Proving the ground-state spin of a square of two-orbital ions with 11 electrons as the crystal field varies

The cluster has eight orbitals and 11 electrons, with model parameters in eV:
- ions A, B, C and D: orbitals a and b at ε = 0; U = 1.5, J = 0.3
Each atom has Σ εᵢnᵢ + U Σ nᵢ↑nᵢ↓, plus Kanamori's (U − 5J/2)nᵢnⱼ − 2J Sᵢ·Sⱼ + J(c†ᵢ↑c†ᵢ↓cⱼ↓cⱼ↑ + h.c.) for each pair of its orbitals. The hopping −t Σσ (c†ᵢσ cⱼσ + h.c.) has t = 0.6 for A(a)–B(a), B(a)–C(a), C(a)–D(a) and A(a)–D(a); t = 0.15 for A(b)–B(b), B(b)–C(b), C(b)–D(b) and A(b)–D(b).

Let H(λ) be this Hamiltonian with λ eV added to the levels of A(b), B(b), C(b) and D(b). E(S) is the finite model's lowest energy with 11 electrons and total spin S. Which spin is lowest at each point of 0 ≤ λ ≤ 3?

Lower bounds are rounded down (after a tiny safety margin that can shift even round values), intervals where the spin is proved are rounded inwards, and those that contain a crossing outwards. Percentages come from the printed intervals.

Values on a grid prove nothing in between, but each E is a minimum of functions linear in λ, and so is concave. It therefore lies above the chord through any two lower bounds, between their points, and below the straight line ⟨H(λ)⟩ of any one trial state, whose slope is that state's occupation of the raised orbitals. The lower bounds below come from verified Cholesky factorizations (the numbers of multiplets are 1008 for S = 1/2 and 504 for S = 3/2; 2.9 s in all), and the lines from the lowest state at each point, rounded upwards.

λ | E(1/2) ≥ | line above E(1/2) | E(3/2) ≥ | line above E(3/2) | other spins ≥
0 | 7.5096 | 7.5097 + 5.0013λ | 7.5550 | 7.5551 + 4.9991λ | 8.3294
0.5 | 10.0093 | 7.5104 + 4.998λ | 10.0541 | 7.5555 + 4.9975λ | 10.3999
0.8 | 11.5082 | 7.5126 + 4.9948λ | 11.5312 | 8.3293 + 4.0026λ | 11.5999
0.85 | 11.7453 | 8.3439 + 4.0019λ | 11.7313 | 8.3296 + 4.0022λ | 11.7999
0.9 | 11.9454 | 8.344 + 4.0017λ | 11.9314 | 8.3298 + 4.002λ | 11.9999
1 | 12.3455 | 8.3442 + 4.0014λ | 12.3316 | 8.3302 + 4.0016λ | 12.3999
1.5 | 14.3460 | 8.345 + 4.0008λ | 14.3321 | 8.3311 + 4.0008λ | 14.3999
1.8 | 15.5397 | 10.1035 + 3.0202λ | 15.5323 | 8.3314 + 4.0006λ | 15.5999
2 | 16.1431 | 10.114 + 3.0146λ | 16.1768 | 10.1498 + 3.0136λ | 16.3999
3 | 19.1519 | 10.1358 + 3.0055λ | 19.1851 | 10.1697 + 3.0052λ | 20.3999

The lines above E(1/2) from λ = 2 and 3 meet at λ ≈ 2.3956, at a height of 17.3358. The nearest rival chord, under E(3/2), is at 17.3669 there and clears both ends too, so S = 1/2 on that whole interval. Between λ = 0.8 and 0.85, the chord under E(3/2) minus the line 7.5126 + 4.9948λ above E(1/2) goes from 0.02276 to −0.02688, which gives S = 1/2 from 0.8 up to 0.822. Between λ = 0.85 and 0.8, the chord under E(1/2) minus the line 8.3296 + 4.0022λ above E(3/2) goes from 0.01383 to −0.02316, which gives S = 3/2 from 0.85 down to 0.832. The points were chosen one at a time, each near the middle of a long stretch that was still open. Using every interval's chords and the lines from its two ends, they decide this much:

point added | proved | share of the range left open
0 and 3 | S = 1/2 on (0, 0.04) and (2.97, 3) | 98%
2 | S = 1/2 on (0, 0.06) and (1.98, 3) | 64%
1 | S = 1/2 on (0, 0.2) and (1.96, 3); S = 3/2 on (0.99, 1.06) | 56%
1.5 | S = 1/2 on (0, 0.2) and (1.96, 3); S = 3/2 on (0.99, 1.53) | 41%
0.5 | S = 1/2 on (0, 0.6) and (1.96, 3); S = 3/2 on (0.98, 1.53) | 27%
1.8 | S = 1/2 on (0, 0.6) and (1.84, 3); S = 3/2 on (0.98, 1.8) | 14%
0.8 | S = 1/2 on (0, 0.82) and (1.84, 3); S = 3/2 on (0.93, 1.8) | 5.0%
0.9 | S = 1/2 on (0, 0.822) and (1.838, 3); S = 3/2 on (0.863, 1.807) | 2.4%
0.85 | S = 1/2 on (0, 0.822) and (1.838, 3); S = 3/2 on (0.832, 1.807) | 1.4%

The doublet and the quartet cross somewhere in 0.822 ≤ λ ≤ 0.832. The quartet and the doublet cross somewhere in 1.807 ≤ λ ≤ 1.838. At λ = 1.8 their lines' slopes are 4.0006 and 3.0202, so raising λ favours the doublet.